Carrying a lower bound's operators from one geometry to the next: 4 electrons in 6 orbitals of BeO at 1.29 Å

BeO, with its nuclei 1.29 Å apart along z. We keep 4 electrons in 6 localized RHF/cc-pVTZ orbitals, and freeze the other 8. Filled in the mean field: 1 = πx(Be–O), 2 = σ(Be–O). Empty: 3 = πx*(Be–O), 4 = πy*(Be–O), 5 = σ*(Be–O), 6 = sp(Be).

Let a_p and b_p remove an up and a down electron from orbital p, and E_pq = a_p†a_q + b_p†b_q. Then H = Σ h_pq E_pq + ½ Σ (pq|rs) (E_pq E_rs − δ_qr E_ps) is defined by these rounded integrals, with h_pq = h_qp and (pq|rs) = (qp|rs) = (rs|pq). Any others are set to zero. That can drop small repulsion integrals, apart from their mean field, which we add to h. With that and the rounding, this H is only a model of the active space. Energies are in millihartree.
h11 = −2199, h22 = −3133, h33 = −1328, h44 = −1370, h55 = −1231, h66 = −1107, h13 = 416, h25 = 373, h26 = 111, h56 = −160
(11|11) = 612, (11|22) = 652, (11|33) = 407, (11|44) = 381, (11|55) = 430, (11|66) = 260, (22|22) = 839, (22|33) = 433, (22|44) = 433, (22|55) = 502, (22|66) = 286, (33|33) = 376, (33|44) = 344, (33|55) = 344, (33|66) = 327, (44|44) = 376, (44|55) = 344, (44|66) = 327, (55|55) = 373, (55|66) = 276, (66|66) = 429
(12|12) = 110, (13|13) = 104, (14|14) = 10, (15|15) = 30, (16|16) = 6, (23|23) = 25, (24|24) = 25, (25|25) = 88, (26|26) = 7, (34|34) = 16, (35|35) = 33, (36|36) = 44, (45|45) = 33, (46|46) = 44, (56|56) = 14
(11|13) = −150, (11|25) = −110, (11|26) = −28, (11|56) = 26, (22|13) = −151, (22|25) = −161, (22|26) = −52, (22|56) = 34, (33|13) = −30, (33|25) = −33, (33|26) = −8, (33|56) = 11, (44|13) = −32, (44|25) = −33, (44|26) = −8, (44|56) = 11, (55|13) = −54, (55|25) = −58, (55|26) = −19, (55|56) = 19, (66|13) = 36, (66|25) = 11, (66|26) = 3, (66|56) = −25
(12|15) = −9, (12|16) = 2, (12|23) = −36, (12|35) = 44, (12|36) = 16, (13|25) = 73, (13|26) = 12, (13|56) = −7, (15|16) = 6, (15|23) = 20, (15|35) = 8, (15|36) = 13, (16|23) = 4, (16|35) = 6, (16|36) = 14, (23|35) = −5, (23|36) = 8, (24|45) = −5, (24|46) = 8, (25|26) = 16, (25|56) = −7, (26|56) = −2, (35|36) = 21, (45|46) = 21

E₀ is the lowest energy of this finite-basis H for 4 electrons with total spin 0. ⟨H⟩ is linear in the moments γ_pq = ⟨E_pq⟩ and Γ(pq|rs) = ⟨E_pq E_rs⟩ − δ_qr γ_ps, the spin-free one- and two-electron reduced density matrices (RDMs). As H is real, we can take the state to be real, with γ_pq = γ_qp and Γ(pq|rs) = Γ(rs|pq) = Γ(qp|sr). Minimizing ⟨H⟩ over all values of the moments that meet a chosen set of necessary conditions is a semidefinite program, and gives a lower bound (the variational 2-RDM method, or bootstrap).

Our operators are the excitations E_pq, the triplet excitations M_pq = √6 b_p†a_q, the singlet pairs S_pq = b_q a_p + b_p a_q, the triplet pairs T_pq = √6 a_q a_p, the hole pairs S† and T†, and c_p = √2 a_p and c†. The square roots only clear fractions. Averaging a state over all directions of its spin leaves γ and Γ unchanged, so we always do so, for trial states too. Then γ and Γ determine the averages of our operators' products. Normal ordering gives
⟨E_pq†E_rs⟩ = δ_pr γ_qs + Γ(qp|rs)
⟨M_pq†M_rs⟩ = 3δ_pr γ_qs − Γ(qp|rs) − 2Γ(qs|rp)
⟨S_pq†S_rs⟩ = Γ(pr|qs) + Γ(ps|qr)
⟨T_pq†T_rs⟩ = Γ(pr|qs) − Γ(ps|qr)

The N-representability conditions that we impose are:
- Sum rules, two for the number of electrons and one for the total spin: Σ γ_pp = 4, Σ_r Γ(pq|rr) = 3γ_pq and Σ_r Γ(pr|rq) = 0.
- Box bounds: 0 ≤ γ_pp ≤ 2, 0 ≤ Γ(pp|qq) ≤ 4, and any other γ is within ±1 and Γ within ±2.
- ⟨A†A⟩ ≥ 0 for each single operator A above.
- The square O†O has ⟨O†O⟩ ≥ 0 for every real combination O of the operators in a chosen basis, so that their moment matrix ⟨A†B⟩ is positive semidefinite. It has a block for each type of operator, and the constant 1 counts as type E. Complete blocks give the P (S, T), Q (S†, T†) and G (E, M) conditions.

This H is small enough to diagonalize, so we do that first. To make a trial state, we take the main kets of the exact lowest state, and optimize and round their amplitudes. This trial state, which we don't normalize, gives an upper bound. In its kets, pq creates the singlet pair a_p†b_q† + a_q†b_p†, and pp creates a_p†b_p†.
ψ = 500|11 22⟩ − 68|22 33⟩ + 23|13 22⟩ − 16|11 55⟩ − 13|13 25⟩ − 13|22 55⟩ + 8|12 35⟩ + 6|25 33⟩ − 5|11 44⟩ − 4|11 33⟩ − 4|11 56⟩ − 4|13 26⟩ − 4|22 44⟩ − 4|22 56⟩ − 2|11 66⟩ + 2|12 36⟩ + 2|26 33⟩ + 2|33 55⟩ + |13 55⟩
Its energy is U ≈ −6853.374, and its correlation energy, counted from its first ket, is 28. The orbitals hold 1.95, 1.99, 0.05, 0.00, 0.01 and 0.00 electrons. By the gap we mean U minus the lower bound, and by a gain or loss a rise or fall of the lower bound. We also solve with complete blocks beforehand, and use that bound and E₀ to judge our progress and decide when to stop.

We start from the 111 operators that come nearest to annihilating ψ, and add 4 by a quick search that, after each solve, takes the candidate with the highest estimated gain per operator. That gives this basis:
Block E: all but the constant, E11, E22, E32, E41, E42, E52, E61 and E62
Block M: all but M31, M32, M41, M42, M51, M52, M61 and M62
Block S: all but S12
Block S†: S11†, S12†, S13†, S14†, S15†, S16†, S22†, S23†, S24†, S25†, S26†
Block T: all but T12 and T23
Block T†: all but T34†, T35†, T36†, T45†, T46† and T56†
Block c: all but c1 and c2
Block c†: c1†, c2†
The bound is then −6889.5.

At each step we look for single operators or small groups that would rule out the current minimizer, and shortlist them, mainly by cheap estimates that use ψ. We try each candidate by solving again, and keep the one that raises the bound most per operator. Those that we show or work through are picked afterwards: the winner, and a sample that favours large gains and violations. Choices are made before rounding, and ties or very near ties are broken arbitrarily. Gains, losses and computed bounds follow from the rounded gaps, so a very small gain or loss shows as zero. Moments, matrix entries, weights and other diagnostics are each rounded from unrounded values, so they can disagree in the last digits, or show as zero when small. Numbers are computed in floating point unless they are called proved. Proved bounds are rounded outwards, and the windows between them come from the printed numbers, as do percentages. By the minimizer we mean the optimal moments, taken near their analytic centre if they aren't unique.

In tables, O combines the new operators, and perhaps some already in the basis, so that its square has a negative average at the minimizer.

Steps 1 and 2, showing only what we keep:
step | gap | add | O | ⟨O†O⟩ | in ψ | gain
1 | 36.1 | S12 | S36 + 0.6 S12 | −1.8 | 0.67 | 24.6
2 | 11.50 | E52 | E25 + 0.7 E13 + 0.2 E31 + 0.2 E52 | −0.032 | 0.042 | 5.51

The dual solution is a certificate: it writes ⟨H⟩ as the bound plus nonnegative terms, such as weighted squares. A term's slack is its value in ψ, so the slacks add up to the gap and show where the bound, or ψ, falls short. In a tight certificate, an operator's square can therefore have a large weight only if the operator nearly annihilates ψ. A certificate's split into squares isn't unique, so squares that we quote in different places can come from different splits. If a square averages to −v at the minimizer, forcing it up to zero should raise the bound by about kv²/2, where k is its stiffness. A new operator often gains more than that, since it allows other squares too. One extra solve gives the stiffness of every square: 1/k = gᵀ(∇²Φ)⁻¹g, where g is the gradient of that average with respect to the independent moments, and Φ = −μ Σ log det is the interior-point solver's barrier, summed over the blocks and scalar inequalities, at the central path's point with μ = gap/200.

Step 3. The gap is 5.99. We try 30 candidates, and show 9.
Terms with most slack, taking at most one from each block: the square of S33 + 0.76 S44 + 0.59 S55 + 0.49 S56 + … with weight 70 has 1.5; the square of E25 + 0.26 E66 + 0.25 E13 + 0.23 E26 + … with weight 364 has 1.0.
(a) The minimizer has Γ(24|24) = −0.062 (−0.02 in ψ; coefficient 25 in ⟨H⟩, counting every term with this moment), Γ(24|42) = −0.0021 (−0.0001 in ψ; coefficient 25 in ⟨H⟩), γ22 = 1.99 and γ44 = 0.0022. For O = E24 + 0.03 E42,
⟨O†O⟩ = [γ44 + Γ(24|42)] + 0.0009[γ22 + Γ(24|42)] + 0.06Γ(24|24) = 0.00010 + 0.00179 − 0.00372 = −0.00183, against 0.00082 in ψ.
Adding E42 would give the enlarged matrix the lowest eigenvalue −0.0019, whose eigenvector's square has stiffness 52000, which suggests a gain of 0.09. It gains 0.19.
(b) The minimizer has Γ(22|44) = 0.004 (0.000 in ψ) and Γ(24|24) = −0.06 (−0.02 in ψ; coefficient 25 in ⟨H⟩). For A = M24 and B = M42,
⟨A†A⟩ = 3γ44 − 2Γ(22|44) − Γ(24|42) = 0.0003
⟨A†B⟩ = −3Γ(24|24) = 0.19, ⟨B†B⟩ = 3γ22 − 2Γ(22|44) − Γ(24|42) = 5.95
So O = A − 0.03B has ⟨O†O⟩ = −0.0057, against 0.0025 in ψ.
Adding M42 would give eigenvalue −0.0056 and stiffness 8200, so we expect 0.13. It gains 0.28.
(c) The minimizer has Γ(13|22) = 0.23 (0.15 in ψ; coefficient −302 in ⟨H⟩) and Γ(13|25) = −0.17 (−0.13 in ψ; coefficient 146 in ⟨H⟩). For A = E13, B = E31, C = E52 and D = E22,
⟨A†A⟩ = γ33 + Γ(13|31) = 0.0580
⟨A†B⟩ = Γ(13|13) = −0.270, ⟨B†B⟩ = γ11 + Γ(13|31) = 1.95
⟨A†C⟩ = Γ(13|25) = −0.168, ⟨B†C⟩ = Γ(13|52) = 0.03, ⟨C†C⟩ = γ22 + Γ(25|52) = 1.99
⟨A†D⟩ = Γ(13|22) = 0.229, ⟨B†D⟩ = Γ(13|22) = 0.23, ⟨C†D⟩ = Γ(22|25) = 0.03, ⟨D†D⟩ = γ22 + Γ(22|22) = 3.96
So O = A + 0.14B + 0.1C − 0.07D has ⟨O†O⟩ = −0.010, against 0.0088 in ψ.
Adding E22 would give eigenvalue −0.017 and stiffness 6200, so we expect 0.90. It gains 1.86.
Gains from other candidates: the constant → 1.77; M51 → 0.12; S33† → 0.47; S33†, S44† and S55† → 1.20; S55† → 0.42; T12 → 0.02.
We keep E22, which counts the electrons in σ(Be–O).

Steps 4 to 8, showing only what we keep:
step | gap | add | O | ⟨O†O⟩ | in ψ | gain
4 | 4.13 | S33† | S22† + 0.7 S11† + 0.1 S33† | −0.046 | 0.013 | 1.09
5 | 3.04 | S55† | S22† + 0.5 S11† + 0.1 S33† + 0.05 S55† | −0.0095 | 0.0049 | 0.66
6 | 2.380 | E62 | E25 + 0.7 E26 + 0.1 E33 + 0.08 E31 + 0.05 E52 + 0.03 E62 | −0.0015 | 0.0013 | 0.511
7 | 1.869 | M42 | M24 − 0.04 M42 | −0.0071 | 0.0055 | 0.336
8 | 1.533 | M31, M52 | M25 + 0.7 M13 − 0.1 M31 − 0.05 M52 | −0.013 | 0.0029 | 0.424

With 9 operators added, the gap is 1.109. We stop here, and accept this gap against the 0.477 that complete blocks would leave. We try removing each operator in turn, and drop 54 that add little. We keep these, with a gap of 1.156:
Block E: all but the constant, E11, E14, E24, E32, E34, E41, E42, E43, E45, E46, E54, E56, E61, E64 and E65
Block M: M11, M13, M22, M24, M25, M26, M31, M33, M42, M52, M55, M56, M65, M66
Block S: all but S24, S45 and S46
Block S†: S11†, S13†, S22†, S25†, S33†, S55†
Block T: all but T12, T23, T24 and T26

The sum-of-squares certificate for the conditions that we chose, rounded to rational numbers and verified in exact arithmetic, proves E₀ ≥ −6854.531. These are some of its main squares:
weight | operator | slack
522 | E25 + 0.18 E66 + 0.17 E13 + 0.14 E44 + … | 0.12
188 | M55 + 0.94 M22 + 0.72 M33 + 0.64 M66 + … | 0.12
168 | E21 + 0.48 E53 − 0.22 E35 − 0.15 E23 + … | 0.08
145 | E13 + 0.22 E66 + 0.21 E55 + 0.13 E31 + … | 0.14
Since E25 puts an electron into the nearly full σ(Be–O), it nearly annihilates ψ, and its square averages to only 0.012 there.
Since E21 puts an electron into the nearly full σ(Be–O), it nearly annihilates ψ, and its square averages to only 0.010 there.
To see why E13 and E31 go together, note that E13|22 33⟩ = E31|11 22⟩. These kets have amplitudes −68 and 500 in ψ, so they cancel in E13 + 0.14 E31. Its square averages to 0.019 in ψ, against 0.054 for E13 alone.

With the trial state, we have proved −6854.531 ≤ E₀ ≤ −6853.373, a window of 1.158, or 4.1% of ψ's correlation energy. Our earlier diagonalization gave E₀ ≈ −6853.468, so the lower bound is off by 1.063 and the upper by 0.095.

The next geometry: 4 electrons in 6 orbitals of BeO at 1.80 Å. The orbitals are now 1 = px(O), 2 = σ(Be–O), 3 = px(Be), 4 = py(Be), 5 = σ*(Be–O), 6 = pz(Be). We number each geometry's orbitals to match the last as well as we can, by their names, integrals and mean-field density, and carry each operator over by those numbers. H now has these integrals:
h11 = −1998, h22 = −1806, h33 = −1073, h44 = −1091, h55 = −1608, h66 = −1022, h13 = 201, h25 = 459, h26 = −148, h56 = 37
(11|11) = 699, (11|22) = 458, (11|33) = 291, (11|44) = 280, (11|55) = 528, (11|66) = 268, (22|22) = 460, (22|33) = 336, (22|44) = 336, (22|55) = 454, (22|66) = 333, (33|33) = 358, (33|44) = 322, (33|55) = 312, (33|66) = 328, (44|44) = 358, (44|55) = 312, (44|66) = 328, (55|55) = 504, (55|66) = 298, (66|66) = 379
(12|12) = 28, (13|13) = 44, (14|14) = 4, (15|15) = 26, (16|16) = 7, (23|23) = 39, (24|24) = 39, (25|25) = 147, (26|26) = 45, (34|34) = 18, (35|35) = 35, (36|36) = 20, (45|45) = 35, (46|46) = 20, (56|56) = 22
(11|13) = −122, (11|25) = −195, (11|26) = 50, (11|56) = 44, (22|13) = −33, (22|25) = −86, (22|26) = 50, (22|56) = 32, (33|13) = 14, (33|25) = 28, (33|26) = 9, (44|13) = 8, (44|25) = 28, (44|26) = 9, (55|13) = −67, (55|25) = −149, (55|26) = 37, (55|56) = 35, (66|13) = 12, (66|25) = 29, (66|26) = −12, (66|56) = −16
(12|15) = −16, (12|16) = 2, (12|23) = 12, (12|35) = 20, (12|36) = 5, (13|25) = 67, (13|26) = −4, (13|56) = −8, (14|34) = 3, (15|16) = 4, (15|23) = 12, (15|36) = −2, (16|23) = 6, (16|35) = 4, (16|36) = 3, (23|35) = 34, (23|36) = −6, (24|45) = 34, (24|46) = −6, (25|26) = −14, (25|56) = −23, (26|56) = 24, (35|36) = −5, (45|46) = −5

As before, we first diagonalize H, solve with complete blocks, and make a trial state:
ψ = 50|15 22⟩ − 46|16 22⟩ + 21|16 25⟩ + 17|12 55⟩ + 11|15 26⟩ + 8|12 66⟩ + 6|22 36⟩ − 5|22 35⟩ − 3|15 66⟩ + 2|12 33⟩ + 2|12 44⟩ − 2|15 33⟩ − 2|15 44⟩ + 2|16 55⟩ + 2|23 56⟩ − 2|36 55⟩
Its energy is U ≈ −4760.054. The orbitals hold 0.99, 1.81, 0.02, 0.00, 0.66 and 0.52 electrons.

With the same 70 operators, the bound is −4864.3 and the gap is 104.2. This is what removing some of them would lose, for the last H and for this one:
operator | loss before | loss now
E21 | 1.111 | 2.5
E23 | 0.845 | 0.9
M52 | 0.397 | 8.6
S15 | 0.179 | 12.1
S33† | 1.698 | 0.2
T34 | 0.106 | 0.3

Step 1. The gap is 104.2. We try 22 candidates, and show 11.
Slack in each block or other part of the certificate, leaving out any that rounds to zero: single operators 1, E 52, M 14, S 24, S† 8, T 5.
(a) The minimizer has Γ(26|33) = 0.049 (0.00 in ψ; coefficient 18 in ⟨H⟩), Γ(23|36) = −0.042 (0.00 in ψ; coefficient −12 in ⟨H⟩), Γ(22|33) = 0.06, Γ(23|32) = −0.02, Γ(33|66) = 0.016 and Γ(36|63) = −0.012. For O = T36 + 0.7 T23,
⟨O†O⟩ = [Γ(33|66) − Γ(36|63)] + 0.49[Γ(22|33) − Γ(23|32)] + 1.4[Γ(23|36) − Γ(26|33)] = 0.028 + 0.039 − 0.127 = −0.060, against 0.011 in ψ.
Adding T23 would give eigenvalue −0.12 and stiffness 120, so we expect 0.9. It gains 2.1.
(b) The minimizer has Γ(26|44) = 0.09 (0.00 in ψ; coefficient 18 in ⟨H⟩). For A = M64 and B = M24,
⟨A†A⟩ = 3γ44 − 2Γ(44|66) − Γ(46|64) = 0.099
⟨A†B⟩ = −Γ(24|46) − 2Γ(26|44) = −0.135, ⟨B†B⟩ = 3γ44 − 2Γ(22|44) − Γ(24|42) = 0.129
So O = A + 0.9B has ⟨O†O⟩ = −0.040, against 0.013 in ψ.
Adding M64 would give eigenvalue −0.033 and stiffness 65, so we expect less than 0.1. It gains 0.1.
(c) The minimizer has Γ(22|66) = 0.41 (0.89 in ψ) and γ25 = −0.03 (−0.39 in ψ; coefficient 918 in ⟨H⟩). For A = E66, B = E25, C = E22 and D = 1,
⟨A†A⟩ = γ66 + Γ(66|66) = 0.55
⟨A†B⟩ = Γ(25|66) = −0.29, ⟨B†B⟩ = γ55 + Γ(25|52) = 0.35
⟨A†C⟩ = Γ(22|66) = 0.41, ⟨B†C⟩ = γ25 + Γ(22|25) = −0.21, ⟨C†C⟩ = γ22 + Γ(22|22) = 2.74
⟨A†D⟩ = γ66 = 0.501, ⟨B†D⟩ = γ25 = −0.03, ⟨C†D⟩ = γ22 = 1.50, ⟨D†D⟩ = 1
So O = A + 0.9B + 0.6C − 1.2D has ⟨O†O⟩ = −0.29, against 0.17 in ψ.
Adding the constant would give eigenvalue −0.19 and stiffness 2100, so we expect 38. It gains 81.6.
Gains from other candidates: E11 → 81.6; E32 → 0.9; M21, M51 and M61 → 15.1; S26† and S56† → 9.9; S26†, S56† and S66† → 13.1; S56† → 5.5; T12 → 0.8; T26 → 5.5.
We keep the constant.

Step 2. The gap is 22.55. We try 21 candidates, and show 10.
(a) The minimizer has Γ(22|66) = 0.75 (0.89 in ψ), Γ(22|55) = 0.96 (1.10 in ψ), Γ(26|62) = −0.39 (−0.50 in ψ; coefficient 45 in ⟨H⟩), Γ(22|56) = −0.87, Γ(25|52) = −0.35 and Γ(25|62) = 0.44. For O = T26 + 0.9 T25,
⟨O†O⟩ = [Γ(22|66) − Γ(26|62)] + 0.81[Γ(22|55) − Γ(25|52)] + 1.8[Γ(22|56) − Γ(25|62)] = 1.140 + 1.061 − 2.358 = −0.157, against 0.024 in ψ.
Adding T26 would give eigenvalue −0.10 and stiffness 220, so we expect 1.1. It gains 2.40.
(b) The minimizer has Γ(44|56) = 0.025 (0.000 in ψ; coefficient 0 in ⟨H⟩) and γ66 = 0.48 (0.52 in ψ). For A = E44, B = E56, C = E55 and D = E26,
⟨A†A⟩ = γ44 + Γ(44|44) = 0.037
⟨A†B⟩ = Γ(44|56) = 0.025, ⟨B†B⟩ = γ66 + Γ(56|65) = 0.508
⟨A†C⟩ = Γ(44|55) = 0.029, ⟨B†C⟩ = γ56 + Γ(55|56) = −0.579, ⟨C†C⟩ = γ55 + Γ(55|55) = 0.729
⟨A†D⟩ = Γ(26|44) = 0.033, ⟨B†D⟩ = Γ(26|65) = −0.029, ⟨C†D⟩ = Γ(26|55) = 0.010, ⟨D†D⟩ = γ66 + Γ(26|62) = 0.08
So O = A − 0.8B − 0.6C − 0.5D has ⟨O†O⟩ = −0.036, against 0.041 in ψ.
Adding E56 would give eigenvalue −0.093 and stiffness 690, so we expect 3.0. It gains 10.03.
(c) The minimizer has Γ(24|45) = −0.050 (0.00 in ψ; coefficient 68 in ⟨H⟩), Γ(45|54) = −0.029 (−0.001 in ψ; coefficient 35 in ⟨H⟩), Γ(22|44) = 0.02, Γ(24|42) = 0.00, Γ(25|44) = −0.012 and Γ(44|55) = 0.03. For O = S45 + 0.9 S24,
⟨O†O⟩ = [Γ(44|55) + Γ(45|54)] + 0.81[Γ(22|44) + Γ(24|42)] + 1.8[Γ(24|45) + Γ(25|44)] = 0.001 + 0.016 − 0.112 = −0.095, against less than 0.001 in ψ.
Adding S24 and S45 would give eigenvalue −0.054 and stiffness 880, so we expect 1.3. They gain 1.90, though neither helps alone.
Gains from other candidates: E32 → 0.26; M12, M15 and M23 → 1.62; M12, M16 and M23 → 1.36; M62 → 1.38; T12 → 0.57; T23 → 2.11; T24 → 0.23.
We keep E56, which moves an electron from pz(Be) to σ*(Be–O). The operator E56 + 0.9 E55 takes an electron from the combination of orbitals φ6 + 0.9φ5 (where φ_p is orbital p), which holds only 0.04 electrons. So its square averages to only 0.053 in ψ, against 0.58 for E56 alone. The new certificate has E56 in the square of E25 + 0.76 E44 + 0.75 E33 − 0.62 E56 + 0.24 E52 − 0.23 E55 + …, with weight 142, and its cross terms with E56 supply −43 of the coefficient −46 of Γ(25|56) in ⟨H⟩.

Step 3. The gap is 12.52. We try 19 candidates, and show 8.
Slack by part: single operators 0.1, E 6.3, M 2.1, S 3.3, S† 0.3, T 0.4.
(a) The minimizer has Γ(22|66) = 0.807 (0.89 in ψ), Γ(22|55) = 1.024 (1.10 in ψ), Γ(26|62) = −0.446 (−0.50 in ψ; coefficient 45 in ⟨H⟩), Γ(22|56) = −0.894, Γ(25|52) = −0.371 and Γ(25|62) = 0.454. For O = T26 + 0.9 T25,
⟨O†O⟩ = [Γ(22|66) − Γ(26|62)] + 0.81[Γ(22|55) − Γ(25|52)] + 1.8[Γ(22|56) − Γ(25|62)] = 1.253 + 1.130 − 2.426 = −0.043, against 0.024 in ψ.
Adding T26 would give eigenvalue −0.029 and stiffness 2000, so we expect 0.84. It gains 1.27.
(b) The minimizer has Γ(12|36) = 0.07 (0.00 in ψ; coefficient 10 in ⟨H⟩) and γ66 = 0.47 (0.52 in ψ). For A = M16, B = M23 and C = M12,
⟨A†A⟩ = 3γ66 − 2Γ(11|66) − Γ(16|61) = 0.10
⟨A†B⟩ = −2Γ(12|36) − Γ(16|32) = −0.13, ⟨B†B⟩ = 3γ33 − 2Γ(22|33) − Γ(23|32) = 0.05
⟨A†C⟩ = 3γ26 − 2Γ(11|26) − Γ(12|61) = 0.46, ⟨B†C⟩ = −3Γ(12|32) = 0.24, ⟨C†C⟩ = 3γ22 − 2Γ(11|22) − Γ(12|21) = 2.43
So O = A + B − 0.3C has ⟨O†O⟩ = −0.31, against 0.047 in ψ.
Adding M12, M16 and M23 would give eigenvalue −0.15 and stiffness 91, so we expect 1.0. They gain 0.99, though none of them helps alone.
(c) The minimizer has Γ(25|44) = −0.011 (−0.001 in ψ; coefficient 56 in ⟨H⟩), Γ(24|45) = −0.007 (0.001 in ψ; coefficient 68 in ⟨H⟩), Γ(24|42) = −0.014 (−0.001 in ψ; coefficient 39 in ⟨H⟩), Γ(22|44) = 0.014, Γ(44|55) = 0.006 and Γ(45|54) = −0.006. For O = S24 + S45,
⟨O†O⟩ = [Γ(22|44) + Γ(24|42)] + [Γ(44|55) + Γ(45|54)] + 2[Γ(24|45) + Γ(25|44)] = 0.000 + 0.000 − 0.036 = −0.036, against 0 in ψ.
Adding S24 and S45 would give eigenvalue −0.018 and stiffness 980, so we expect 0.16. They gain 0.71, though neither helps alone.
Gains from other candidates: E61 → 0.45; M12, M15 and M23 → 1.25; M62 → 0.85; S56† → 0.08; S56† and S66† → 0.12.
We keep T26, which takes a triplet pair from σ(Be–O) and pz(Be). The operator T26 + 0.9 T25 takes an electron from the combination of orbitals φ6 + 0.9φ5, which holds only 0.04 electrons. So its square averages to only 0.024 in ψ, against 1.4 for T26 alone. The new certificate has T26 in the square of T26 + 0.97 T25 − 0.21 T56 + 0.1 T13, with weight 36, and its cross terms with T26 supply 15 of the coefficient 48 of Γ(26|65) in ⟨H⟩.

With 3 operators added, the gap is 11.25. We stop here, and accept this gap against the 6.30 that complete blocks would leave. We try removing each operator in turn, and drop 12 that add little. We keep these, with a gap of 12.13:
Block E: all but E11, E14, E15, E24, E32, E34, E41, E42, E43, E45, E46, E51, E54, E61, E64 and E65
Block M: M11, M13, M22, M25, M26, M33, M52, M55, M56, M65, M66
Block S: all but S14, S24, S34, S45 and S46
Block S†: S11†, S13†, S22†, S25†, S55†
Block T: T13, T16, T25, T26, T36, T45, T46, T56

The sum-of-squares certificate for the conditions that we chose, rounded to rational numbers and verified in exact arithmetic, proves E₀ ≥ −4772.19. These are some of its main squares:
weight | operator | slack
184 | E25 + 0.83 E44 + 0.76 E66 − 1.12 + … | 2.7
53 | M22 + 0.91 M11 + 0.89 M33 + 0.82 M66 + … | 1.2
37 | T26 + 0.98 T25 − 0.29 T56 + 0.04 T13 | 0.5
25 | M26 − 0.59 M56 + 0.54 M25 + 0.34 M66 + … | 0.4
The operator T25 + 1.1 T26 takes an electron from the combination of orbitals φ5 + 1.1φ6, which holds only 0.04 electrons. So its square averages to only 0.028 in ψ, against 1.5 for T25 alone.

With the trial state, we have proved −4772.19 ≤ E₀ ≤ −4760.05, a window of 12.14. Our earlier diagonalization gave E₀ ≈ −4760.95, so the lower bound is off by 11.24 and the upper by 0.90.

Here is a summary, with the gap that each H has if we give it the final basis, or complete blocks:
distance in Å | gap at first | added | dropped | kept | gap then | with the final basis | with complete blocks
1.29 | 36.1 | 9 | 54 | 70 | 1.156 | 3.92 | 0.477
1.8 | 104.2 | 3 | 12 | 61 | 12.13 | 12.13 | 6.30